A spin-5 Bose gas with collision energies 2, 2, 7, 0, 6, 2: bounds for all particle numbers

N bosons of spin f = 5 share one spatial mode, so each has 11 states. With n_F the number of pairs of total spin F = 0, 2, 4, 6, 8, 10,
H = 2 n₀ + 2 n₂ + 7 n₄ + 6 n₈ + 2 n₁₀.
Bound the ground-state energy E_N for every N, and the energy per pair e = lim 2E_N/N².

Bounds are rounded outwards (lower ones down, upper ones up). Gaps and percentages come from the printed numbers.

The energy per pair is linear in the fractions x_F of pairs with each F, and any condensate bounds it from above. In one Zeeman state the x_F are squared Clebsch–Gordan coefficients, and the energies are about 2 for |5⟩, 3.895 for |4⟩, 2.352 for |3⟩, 3.681 for |2⟩, 3.142 for |1⟩ and 3.066 for |0⟩. The lowest has x = (0, 0, 0, 0, 0, 1). Among all superpositions of two Zeeman states, the following have the two lowest interior minima. The state √p |4⟩ + √(1 − p) |−3⟩ has at most (74/19) p² + (3798/1615) (1 − p)² + 3.7806 p(1 − p), which is at most 2.266 at p = 0.187. The state √p |4⟩ + √(1 − p) |2⟩ has at most (74/19) p² + 3.6807 (1 − p)² + (3404/1615) p(1 − p), which is at most 2.419 at p = 12/25. A search over all 11 amplitudes finds nothing below the best of these, so e ≤ 2.000, with x ≈ (0, 0, 0, 0, 0, 1.000).

For k = 1, …, 10, the rank-k multipole's square, N + 2 Σ R_k(F) n_F with the 6j symbol R_k(F) = 11{5 5 F; 5 5 k}, isn't negative. So G_k = Σ R_k(F) x_F ≥ −1/(N − 1), which tends to 0. Minimizing over the x_F under such conditions bounds e from below. Start from e ≥ 0 at x₆ = 1, and each time impose the violated one that gains most. Bounds come from the unrounded minima.
1. G₅ = (−156 x₀ + 22 x₂ + 40 x₄ − 59 x₆ + 66 x₈ + 9 x₁₀)/156 is −0.378 there. Imposing G₅ ≥ 0 gives e ≥ 1.456, at x₂ = 59/81 and x₆ = 22/81. In its place, G₂ (which was −0.38) would give 0.552, G₁ (which was −0.30) would give 0.529 and G₆ (which was −0.096) would give 0.174.
2. G₆ = (13260 x₀ − 5066 x₂ + 2040 x₄ − 1271 x₆ + 4614 x₈ + 225 x₁₀)/13260 is −0.304 there. Imposing G₆ ≥ 0 gives e ≥ 1.733, at x₂ ≈ 0.005, x₆ ≈ 0.133 and x₁₀ ≈ 0.862. In its place, G₈ (which was −0.23) would give 1.688, G₁ (which was −0.74) would give 1.601 and G₃ (which was −0.23) would give 1.568.
All 10 now hold. As Σ x_F = 1,
2 x₀ + 2 x₂ + 7 x₄ + 6 x₈ + 2 x₁₀ = 4214/2431 + (74/17) G₅ + (10/11) G₆ + (820/221) x₀ + (2659/663) x₄ + (466/221) x₈,
so for every N, (4214/2431) N(N − 1) − (984/187) N ≤ 2E_N ≤ 2 N(N − 1).

Unrounded, the best condensate has, for k ≤ 8, G₁ ≈ 0.83, G₂ ≈ 0.58, G₃ ≈ 0.33, G₄ ≈ 0.15, G₅ ≈ 0.058, G₆ ≈ 0.017, G₇ ≈ 0.0038, G₈ ≈ 0.00060. Its excess of 0.267 over 1.733 comes from the certificate's terms (multiplier times value in the unrounded state), led by (74/17)·0.0577 for G₅ (94%) and (10/11)·0.0170 for G₆ (6%).

Any q of the bosons have at least the q-particle ground energy, so that energy per pair also bounds e. It can be taken for the plain H, or after subtracting the best multiples of the G_k.
q | levels | e ≥, plain | e ≥, with G_k | gap | time
2 | 6 | 0.000 | 1.733 | 20% | 1 ms
3 | 18 | 0.993 | 1.783 | 16% | 0.1 s
4 | 55 | 1.438 | 1.837 | 12% | 0.2 s
6 | 338 | 1.745 | 1.899 | 7.7% | 0.5 s
Gaps are shares of 73/22 − 2.000, the gain over the mean pair energy. So 1.899 ≤ e ≤ 2.000, with the lower bound from the row q = 6, whose own certificate isn't printed.

At finite N, the bounds on E_N are:
N | ≥ (same certificate) | ≥ (linear program at this N) | ≤ (diagonalization) | ≤ (condensate)
5 | 4.1 | 5.3 | 15.9 | 20.0
6 | 10.2 | 11.1 | 26.2 | 30.0
8 | 27.4 | 27.7 | 53.6 | 56.0
9 | 38.7 | 38.7 | 70.4 | 72.0
12 | 82.8 | 82.8 | 132.0 | 132.0